The third light-hole miniband of a GaAs/AlGaAs superlattice with ten layers in 50 nm

At zero in-plane momentum, a light hole's envelope u(z) has H = −(d/dz) p (d/dz) + V, with p = (38.1/m) meV nm² for a relative mass m. These model layers repeat without end:

layer | material | d (nm) | V (meV) | m
1 | Al0.3Ga0.7As | 2.5 | 150 | 0.12
2 | GaAs | 8 | 0 | 0.09
3 | Al0.4Ga0.6As | 3.5 | 200 | 0.13
4 | GaAs | 7 | 0 | 0.09
5 | Al0.3Ga0.7As | 1 | 150 | 0.12
6 | GaAs | 8 | 0 | 0.09
7 | Al0.2Ga0.8As | 2.5 | 100 | 0.11
8 | GaAs | 6 | 0 | 0.09
9 | Al0.3Ga0.7As | 3.5 | 150 | 0.12
10 | GaAs | 8 | 0 | 0.09

Enclose miniband 3 for all Bloch vectors, in meV.

All bounds are rounded outwards (lower ones down, upper ones up). Widths, gaps and percentages come from the printed bounds.

A free (Neumann) cut lets u jump, so it can only lower the levels. A hard (Dirichlet) one forces u = 0, and can only raise them. Neither leaves any dependence on the Bloch vector. Cutting all ten interfaces leaves boxes with levels V + p(jπ/d)², from j = 0 if free and j = 1 if hard. Here p ≈ 317.5, 423.3, 293, 423.3, 317.5, 423.3, 346.4, 423.3, 317.5, 423.3 and pπ²/d² ≈ 501, 65.3, 236, 85.3, 3134, 65.3, 547, 116, 256, 65.3. Rounded outwards, the free levels start 0, 0, 0, 0 and the hard ones 66, 66, 66, 86.

Cutting through the middles of layers 1, 3, 5, 7 and 9 leaves five wells.

between layers | lowest free levels ≥ | lowest hard levels ≤
1 and 3 | 25.83 | 35.22, 142.10
3 and 5 | 23.63, 117.35 | 49.50
5 and 7 | 15.55, 79.37 | 42.09, 169.24
7 and 9 | 29.16 | 52.43
9 and 1 | 24.32, 96.37 | 34.86, 140.51

Sorted, these put miniband 3 in [24.32, 42.09] and miniband 4 above 25.83, which doesn't separate them.

Each level is certified by a count. A layer's solution with end values u and w gives ⟨H − E⟩ = a(u² + w²) − 2buw, where q = √(|E − V|/p), a = pq cot qd and b = pq/sin qd (hyperbolic if E < V). Adding these forms gives an exact Schur complement, a cyclic matrix in which neighbouring interfaces couple by −b (the last by +b if u is antiperiodic). So the levels below E number Σ ⌊qd/π⌋, over layers with E > V, plus that matrix's negative pivots (Wittrick–Williams).

By Floquet theory the bottom of miniband 3 is the third periodic level. At E = 32.4, with p and q unrounded in the later columns:

layer | E − V | q | qd | a | b
1 | −117.6 | 0.6086 | 1.521 | 212.5844 | 88.6235
2 | 32.4 | 0.2767 | 2.213 | −87.6364 | 146.2742
3 | −167.6 | 0.7562 | 2.647 | 223.8678 | 31.5771
4 | 32.4 | 0.2767 | 1.937 | −44.8539 | 125.4108
5 | −117.6 | 0.6086 | 0.609 | 355.7650 | 298.7151
6 | 32.4 | 0.2767 | 2.213 | −87.6364 | 146.2742
7 | −67.6 | 0.4418 | 1.104 | 190.7721 | 113.9290
8 | 32.4 | 0.2767 | 1.660 | −10.4634 | 117.5818
9 | −117.6 | 0.6086 | 2.130 | 198.7652 | 46.5791
10 | 32.4 | 0.2767 | 2.213 | −87.6364 | 146.2742

From the interface before layer 1, the diagonal is 124.9480, 124.9480, 136.2314, 179.0139, 310.9111, 268.1286, 103.1357, 180.3087, 188.3018, 111.1288 and the corner entry −146.2742. These rounded entries have pivots 125, 62.1, −208, 184, 225, −128, 270, 132, 83.8, 0.025, of the same signs as the exact ones, so the count is 0 + 2 = 2 and the bottom is above 32.4.

The top of miniband 3 is the third antiperiodic level. At E = 33.04:

layer | E − V | q | qd | a | b
1 | −116.96 | 0.6069 | 1.517 | 212.174 | 88.786
2 | 33.04 | 0.2794 | 2.235 | −92.578 | 150.192
3 | −166.96 | 0.7548 | 2.642 | 223.463 | 31.678
4 | 33.04 | 0.2794 | 1.956 | −47.895 | 127.597
5 | −116.96 | 0.6069 | 0.607 | 355.562 | 298.813
6 | 33.04 | 0.2794 | 2.235 | −92.578 | 150.192
7 | −66.96 | 0.4397 | 1.099 | 190.312 | 114.133
8 | 33.04 | 0.2794 | 1.676 | −12.514 | 118.927
9 | −116.96 | 0.6069 | 2.124 | 198.289 | 46.730
10 | 33.04 | 0.2794 | 2.235 | −92.578 | 150.192

From the interface before layer 1, the diagonal is 119.596, 119.596, 130.885, 175.568, 307.667, 262.984, 97.734, 177.798, 185.775, 105.711 and the corner entry 150.192. These rounded entries have pivots 120, 53.7, −289, 179, 217, −149, 249, 126, 73.1, −0.38, of the same signs as the exact ones, so the count is 0 + 3 = 3 and the top is below 33.04.

Bisecting on the same count gives the levels for each choice of cut:

cut at | bottom ≥ | top ≤ | excess over the last row's width | time
every interface | 0 | 66 | 1.0×10⁴% | –
every barrier | 24.32 | 42.09 | 2707% | 0.7 s
middle of layer 1 only | 26.68 | 33.65 | 1001% | 0.1 s on average
middle of layer 2 only | 31.14 | 35.99 | 666% | –
middle of layer 3 only | 32.13 | 33.59 | 131% | –
middle of layer 4 only | 32.375 | 33.044 | 5.7% | –
middle of layer 5 only | 26.27 | 33.24 | 1001% | –
middle of layer 6 only | 26.21 | 33.79 | 1097% | –
middle of layer 7 only | 30.80 | 33.07 | 259% | –
middle of layer 8 only | 32.367 | 33.197 | 31% | –
middle of layer 9 only | 32.24 | 34.23 | 214% | –
middle of layer 10 only | 28.47 | 35.73 | 1047% | –
no cut | 32.400 | 33.033 | – | 0.1 s

The free cut in layer 5 loses about 6.1 at the bottom. Adding γu² just after it and subtracting γu² just before it changes nothing in the uncut crystal, but makes the bound 31.380 at γ = −88, 32.400 at γ = −180 and 31.931 at γ = −350 meV nm. These γ are chosen from the uncut crystal's edge state, as about half, once and twice its p(du/dz)/u ≈ −177 there.

With no cut, the bottom is also at most 32.401 and the top at least 33.032, so the width lies in [0.631, 0.633]. Miniband 2 ends in [26.157, 26.158], so the gap below lies in [6.242, 6.244]. Miniband 4 starts in [35.986, 35.987], so the gap above lies in [2.953, 2.955].